An electron in a hard sphere with a cubic field and a magnetic field

In atomic units and without spin, H = ½(p + A)² + 40(x⁴ + y⁴ + z⁴ − 3x²y² − 3y²z² − 3z²x²), with A = 5(−y, x, 0), in the continuum ball r < 1, with ψ = 0 at its wall. Enclose E, the lowest level with L_z ≡ 0 mod 4 and odd parity in z. Levels are counted within that sector.

Bounds are rounded outwards (lower ones and floors down, upper ones up). Gaps come from the printed numbers.

Split off U = 40(x⁴ + y⁴ + z⁴ − 3x²y² − 3y²z² − 3z²x²) + 12.5(x² + y²), which is at least −80/3 in the ball. The rest, including 5L_z, separates, and local energies bound its first levels:
level | orbital (m) | at least | with U = −80/3
1 | 2p (0) | 10.09 | −16.58
2 | 6h (−4) | 23.76 | −2.91
3 | 4f (0) | 24.41 | −2.26
4 | 3p (0) | 29.83 | 3.16
5 | 6h (0) | 43.76 | 17.09
6 | 8k (−4) | 47.94 | 21.27
7 | 5f (0) | 54.25 | 27.58
8 | 10m (−8) | 56.82 | 30.15

Try f = r(1 − r)Y(1, 0), where Y(ℓ, m) are normalized spherical harmonics with Condon–Shortley signs.
  (x⁴ + y⁴ + z⁴ − 3x²y² − 3y²z² − 3z²x²)Y(1, 0) = r⁴[(4√21/63)Y(3, 0) + (√2310/462)Y(5, 4) + (5√33/99)Y(5, 0) + (√2310/462)Y(5, −4)], and ⟨r⁴⟩ = 7/33.
  (x² + y²)Y(1, 0) = r²[(2/5)Y(1, 0) − (2√21/35)Y(3, 0)], and ⟨r²⟩ = 5/12.
With ⟨½p²⟩ = 21/2, E ≤ 10.5 + 25/12 ≤ 12.59, and the variance is 53.35. Temple's bound E ≥ ⟨H⟩ − variance/(ρ − ⟨H⟩) needs a floor ρ under level 2 but above ⟨H⟩, and −2.91 is too low.

To raise it, replace U by sU − (80/3)(1 − s), so that every level rises with s. A floor ρ for one level then stays valid at larger s. There, each negative root of (H − ρ)v = μ(H − ρ)²v in a basis gives a floor ρ + 1/μ for one of the levels below (Lehmann). With 144 polynomials, and each s chosen beforehand from their Ritz values:
s | floor used | new floors, from level 1 | seconds, given the matrices
0.05 | 30.15 for level 8 | −15.15, −1.42, −0.67, 4.59, 18.70, 22.74, 29.12 | 0.006
0.25 | 29.12 for level 7 | −9.47, 4.36, 5.73, 10.26, 25.07, 28.63 | 0.006
0.35 | 28.63 for level 6 | −6.64, 7.20, 8.93, 13.09, 28.21 | 0.006
0.85 | 28.21 for level 5 | 7.41, 21.11, 24.64, 27.27 | 0.006
0.9 | 27.27 for level 4 | 8.81, 22.48, 26.18 | 0.005
1 | 26.18 for level 3 | 11.60, 25.19 | 0.005
With ρ = 25.19 as the floor for level 2, the single function f gives about 12.583 − 53.35/12.61, so E ≥ 8.3. Two orthogonal functions, each normalized, do better:
function | row of H | row of H² | coefficient
r(1 − r)Y(1, 0) | 12.583, 3.679 | 211.695, 298.803 | 5
r(1 − r)(r − 5/8)Y(1, 0) | 3.679, 34.677 | 298.803, 1791.190 | −1
That mixture has ⟨H⟩ ≈ 312.462/26 ≈ 12.018, ⟨H²⟩ ≈ 4095.535/26 ≈ 157.521 and variance 13.1, so 11.02 ≤ E ≤ 12.02.

Lehmann's lower bound is Temple's for the best mixture. Here it and Ritz's upper bound use polynomials in r, x, y and z that vanish at the wall, and Δ ≈ 13.6 is the distance to level 2.
degree | functions | Lehmann from 25.19 | Ritz | gap/Δ | seconds, given the matrices
2 | 1 | 8.3 | 12.6 | 0.32 | 0.003
3 | 2 | 11.02 | 11.99 | 0.071 | 0.003
4 | 4 | 11.10 | 11.87 | 0.057 | 0.003
5 | 6 | 11.25 | 11.86 | 0.045 | 0.003
6 | 11 | 11.39 | 11.67 | 0.021 | 0.003
8 | 24 | 11.593 | 11.606 | 9.6e-4 | 0.003
10 | 45 | 11.5987 | 11.6035 | 3.5e-4 | 0.004
12 | 76 | 11.60259 | 11.60273 | 1.0e-5 | 0.005
15 | 144 | 11.6027036 | 11.6027095 | 4.3e-7 | 0.01
The first floor, −2.91, is below E itself.

The best function has ⟨x⁴ + y⁴ + z⁴ − 3x²y² − 3y²z² − 3z²x²⟩ ≈ −0.0207 (f has 0) and ⟨x² + y²⟩ ≈ 0.162 (f has 0.167), and its largest weights are 0.9866 on Y(1, 0), 0.0045 on Y(3, 0), 0.0043 on Y(5, −4), 0.0042 on Y(5, 0) and 3.1e-4 on Y(5, 4) (uncertified).

Scaling the applied fields:
factor | steps in s | level 2's floor before | after | lower | upper
0.1 | 1 | 21.74 | 24.62 | 10.1074 | 10.1076
0.3 | 2 | 16.41 | 25.13 | 10.2134 | 10.2135
0.7 | 2 | 5.74 | 26.33 | 10.8064 | 10.8065
1 | 6 | −2.91 | 25.19 | 11.6027 | 11.6028
At factor 1.3 no bound was found.